A nonomino in the magnetic field B = 2

· ■ ■ ·
■ ■ ■ ·
■ ■ ■ ■

These unit squares have the origin at the picture's lower left corner. Bound the lowest eigenvalue λ₁ of the continuum (−i∇ − A)², with curl A = B and hard walls.

Bounds, including that on |A|, are rounded outwards (lower ones down, upper ones up). Percentages come from the printed bounds.

The flux is 2×9/2π = 2.86 quanta. Take A = B(−0.5y + 0.5, 0.5x − 1).

hull corner | A/B | squared
(0, 0) | (0.5, −1) | 1.25
(4, 0) | (0.5, 1) | 1.25
(4, 1) | (0, 1) | 1
(3, 3) | (−1, 0.5) | 1.25
(1, 3) | (−1, −0.5) | 1.25
(0, 2) | (−0.5, −1) | 1.25

So |A| ≤ 1.12B, and by the triangle inequality no √λₙ moves faster than 1.12 per unit of B. If the bound so carried for level n exceeds Ritz value n − 1, Lehmann–Goerisch restores tight lower bounds below n. Each step thus spends at least one level. At B = 0, where Lehmann–Goerisch starts the chain from Liu's bound on a higher level, 2.6860 ≤ λ₁ ≤ 2.6863. Each row carries one bound to the next field, checks it against the Ritz value below it, and encloses λ₁ there.

at the old B | new B | carried bound | Ritz | λ₁
λ₁₉ ≥ 35.55 | 0.14 | (√35.55 − 0.1568)² ≥ 33.70 | λ₁₈ ≤ 33.14 | 2.688 to 2.689
λ₁₈ ≥ 32.90 | 0.32 | (√32.90 − 0.2016)² ≥ 30.62 | λ₁₇ ≤ 30.16 | 2.698 to 2.699
λ₁₆ ≥ 29.47 | 0.42 | (√29.47 − 0.112)² ≥ 28.26 | λ₁₅ ≤ 28.03 | 2.706 to 2.707
λ₁₅ ≥ 27.75 | 0.48 | (√27.75 − 0.0672)² ≥ 27.04 | λ₁₄ ≤ 26.85 | 2.712 to 2.714
λ₁₄ ≥ 26.58 | 0.62 | (√26.58 − 0.1568)² ≥ 24.98 | λ₁₃ ≤ 24.76 | 2.730 to 2.732
λ₁₃ ≥ 24.61 | 0.72 | (√24.61 − 0.112)² ≥ 23.51 | λ₁₂ ≤ 23.20 | 2.746 to 2.747
λ₁₂ ≥ 23.02 | 0.9 | (√23.02 − 0.2016)² ≥ 21.12 | λ₁₁ ≤ 20.97 | 2.780 to 2.781
λ₁₁ ≥ 20.88 | 0.98 | (√20.88 − 0.0896)² ≥ 20.06 | λ₁₀ ≤ 19.96 | 2.797 to 2.799
λ₁₀ ≥ 19.81 | 1.18 | (√19.81 − 0.224)² ≥ 17.86 | λ₉ ≤ 17.77 | 2.847 to 2.848
λ₉ ≥ 17.70 | 1.34 | (√17.70 − 0.1792)² ≥ 16.22 | λ₈ ≤ 16.06 | 2.893 to 2.895
λ₈ ≥ 16.00 | 1.54 | (√16.00 − 0.224)² ≥ 14.25 | λ₇ ≤ 14.05 | 2.959 to 2.960
λ₇ ≥ 14.02 | 1.62 | (√14.02 − 0.0896)² ≥ 13.35 | λ₆ ≤ 13.25 | 2.988 to 2.989
λ₆ ≥ 13.18 | 1.92 | (√13.18 − 0.336)² ≥ 10.85 | λ₅ ≤ 10.72 | 3.107 to 3.108
λ₅ ≥ 10.67 | 1.98 | (√10.67 − 0.0672)² ≥ 10.23 | λ₄ ≤ 10.06 | 3.133 to 3.135
λ₄ ≥ 10.00 | 2 | (√10.00 − 0.0224)² ≥ 9.858 | λ₃ ≤ 7.264 | 3.14263 to 3.14289

After 15 steps with 996 quintic functions (3.5 s), 3.14263 ≤ λ₁ ≤ 3.14289, a width of 0.057% of the magnetic shift, which is about 3.14289 − 2.6860 = 0.45689. Also 5.149 ≤ λ₂ ≤ 5.150 and 7.262 ≤ λ₃ ≤ 7.264. The Landau bound λ₁ ≥ B reaches 64% of λ₁, and the diamagnetic bound, which is the field-free 2.6860, reaches 85%. Uncertified, the field-free state has the position covariance C ≈ [0.274, 0.046; 0.046, 0.266], so its shift B² det C/tr C ≈ 0.524 in the best linear gauge is 1.15 times the true one.